Keeping one direction of a positive remainder for a linear-plus-quadratic potential in three dimensions

(a) A particle in three dimensions has H = −∇² + V with V = r² − 4r (ħ²/2m = 1). E₀ is its lowest energy with angular momentum ℓ = 3. Compare V with a solvable potential, then improve that bound by the Cauchy–Schwarz inequality.
(b) As in (a), with V = 2r² − 4r.
(c) As in (a), with V = 4r² − 4r.

Bounds are rounded outwards (lower ones down, upper ones up). Percentages come from the rounded numbers as printed.

(a) Writing ψ = r³Yf(r), with Y a spherical harmonic, makes f a radial function in 9 dimensions, with ∇²f = f″ + 8f′/r and weight r⁸.

With the Coulomb potential V₀ = −16/r, H₀ has levels eₙ = −64/(n + 4)². It has φ = e^(−2r) at energy e₀ = −4 and a gap Δ = 36/25 above it. The remainder P = V − V₀ − 11/5 is nonnegative,
  r(V − V₀ − 11/5) = r³ − 4r² − 11r/5 + 16 = r(r − 3)² + 2(r − 14/5)² + 8/25 ≥ 0
and dropping it gives E₀ ≥ −4 + 11/5 = −9/5.

Keep instead P ≥ |Pφ⟩⟨Pφ|/⟨P⟩ and H₀ ≥ e₀ + Δ(1 − |φ⟩⟨φ|). Their sum exceeds e₀ by at least the lower eigenvalue δ of a 2 × 2 matrix on the span of φ and Pφ, with trace Δ + ⟨P²⟩/⟨P⟩ and determinant Δ⟨P⟩. Averaging over the normalized φ², ⟨rⁿ⁺¹⟩/⟨rⁿ⟩ = (n + 9)/4, so ⟨1/r²⟩ = 2/7, ⟨1/r⟩ = 1/2, ⟨r⟩ = 9/4, ⟨r²⟩ = 45/8, ⟨r³⟩ = 495/32 and ⟨r⁴⟩ = 1485/32. Then
  ⟨P⟩ = ⟨r² − 4r − 11/5 + 16/r⟩ = 45/8 − 9 − 11/5 + 8 = 97/40
  ⟨P²⟩ = ⟨r⁴ − 8r³ + 58r²/5 + 248r/5 − 3079/25 − 352/(5r) + 256/r²⟩ = 1485/32 − 495/4 + 261/4 + 558/5 − 3079/25 − 176/5 + 512/7 = 80019/5600
  trace = 36/25 + (80019/5600)/(97/40) = 497871/67900 and determinant = 873/250
so E₀ ≥ −9/5 + δ = −9/5 + 497871/135800 − √((497871/135800)² − 873/250) > −1.29. From above, φ itself gives E₀ ≤ −9/5 + 97/40 = 5/8 < 0.63.

The state f = e^(−a²r²/2) has ⟨rⁿ⁺²⟩/⟨rⁿ⟩ = (n + 9)/(2a²) and ⟨r⟩ = 128/(35√π·a), and kinetic energy 9a²/2. So ⟨H⟩ = 9a²/2 + 9/(2a²) − 512/(35√π·a), which has a minimum near a = 0.748, and a = 2/3 gives E₀ ≤ 2 + 81/8 − 768/(35√π) < −0.25.

So −1.29 ≤ E₀ ≤ −0.25, a gap of 30% of the height above the bottom of the well (3.50). Numerically (uncertified) E₀ ≈ −0.504. On the same scale the lower bounds −1.80 and −1.29 miss it by 37% and 22%, and the upper bounds 0.63 and −0.25 by 32% and 7.3%. The projection recovers 39% of what dropping P lost. Temple's inequality can't use this φ and this gap, because ⟨P⟩ ≥ Δ.

(b) With the Coulomb potential V₀ = −16/r, H₀ has levels eₙ = −64/(n + 4)². It has φ = e^(−2r) at energy e₀ = −4 and a gap Δ = 36/25 above it. The remainder P = V − V₀ − 8 is nonnegative,
  r(V − V₀ − 8) = 2r³ − 4r² − 8r + 16 = (r − 2)²(2r + 4) ≥ 0
and dropping it gives E₀ ≥ −4 + 8 = 4.

Averaging over the normalized φ², ⟨rⁿ⁺¹⟩/⟨rⁿ⟩ = (n + 9)/4, so ⟨1/r²⟩ = 2/7, ⟨1/r⟩ = 1/2, ⟨r⟩ = 9/4, ⟨r²⟩ = 45/8, ⟨r³⟩ = 495/32 and ⟨r⁴⟩ = 1485/32. Then
  ⟨P⟩ = ⟨2r² − 4r − 8 + 16/r⟩ = 45/4 − 9 − 8 + 8 = 9/4
  ⟨P²⟩ = ⟨4r⁴ − 16r³ − 16r² + 128r − 64 − 256/r + 256/r²⟩ = 1485/8 − 495/2 − 90 + 288 − 64 − 128 + 512/7 = 967/56
  trace = 36/25 + (967/56)/(9/4) = 28711/3150 and determinant = 81/25
so E₀ ≥ 4 + δ = 4 + 28711/6300 − √((28711/6300)² − 81/25) > 4.370. From above, φ itself gives E₀ ≤ 4 + 9/4 = 25/4 = 6.25.

The state f = e^(−a²r²/2) has ⟨rⁿ⁺²⟩/⟨rⁿ⟩ = (n + 9)/(2a²) and ⟨r⟩ = 128/(35√π·a), and kinetic energy 9a²/2. So ⟨H⟩ = 9a²/2 + 9/a² − 512/(35√π·a), which has a minimum near a = 1.02, and a = 1 gives E₀ ≤ 9/2 + 9 − 512/(35√π) < 5.247.

So 4.370 ≤ E₀ ≤ 5.247, a gap of 12% of the height above the bottom of the well (7.23). Numerically (uncertified) E₀ ≈ 5.2305. On the same scale the lower bounds 4.000 and 4.370 miss it by 17% and 12%, and the upper bounds 6.250 and 5.247 by 14% and 0.23%. The projection recovers 30% of what dropping P lost. Temple's inequality can't use this φ and this gap, because ⟨P⟩ ≥ Δ.

(c) With the Coulomb potential V₀ = −24/r, H₀ has levels eₙ = −144/(n + 4)². It has φ = e^(−3r) at energy e₀ = −9 and a gap Δ = 81/25 above it. The remainder P = V − V₀ − 56/3 is nonnegative,
  r(V − V₀ − 56/3) = 4r³ − 4r² − 56r/3 + 24 = 4r(r − 3/2)² + 8(r − 83/48)² + 23/288 ≥ 0
and dropping it gives E₀ ≥ −9 + 56/3 = 29/3.

Averaging over the normalized φ², ⟨rⁿ⁺¹⟩/⟨rⁿ⟩ = (n + 9)/6, so ⟨1/r²⟩ = 9/14, ⟨1/r⟩ = 3/4, ⟨r⟩ = 3/2, ⟨r²⟩ = 5/2, ⟨r³⟩ = 55/12 and ⟨r⁴⟩ = 55/6. Then
  ⟨P⟩ = ⟨4r² − 4r − 56/3 + 24/r⟩ = 10 − 6 − 56/3 + 18 = 10/3
  ⟨P²⟩ = ⟨16r⁴ − 32r³ − 400r²/3 + 1024r/3 + 1408/9 − 896/r + 576/r²⟩ = 440/3 − 440/3 − 1000/3 + 512 + 1408/9 − 672 + 2592/7 = 2104/63
  trace = 81/25 + (2104/63)/(10/3) = 6961/525 and determinant = 54/5
so E₀ ≥ 29/3 + δ = 29/3 + 6961/1050 − √((6961/1050)² − 54/5) > 10.538. From above, φ itself gives E₀ ≤ 29/3 + 10/3 = 13.

The state f = e^(−a²r²/2) has ⟨rⁿ⁺²⟩/⟨rⁿ⟩ = (n + 9)/(2a²) and ⟨r⟩ = 128/(35√π·a), and kinetic energy 9a²/2. So ⟨H⟩ = 9a²/2 + 18/a² − 512/(35√π·a), which has a minimum near a = 1.30, and a = 4/3 gives E₀ ≤ 8 + 81/8 − 384/(35√π) < 11.936.

So 10.538 ≤ E₀ ≤ 11.936, a gap of 11% of the height above the bottom of the well (12.9). Numerically (uncertified) E₀ ≈ 11.9027. On the same scale the lower bounds 9.666 and 10.538 miss it by 17% and 11%, and the upper bounds 13.000 and 11.936 by 8.5% and 0.26%. The projection recovers 39% of what dropping P lost. Temple's inequality can't use this φ and this gap, because ⟨P⟩ ≥ Δ.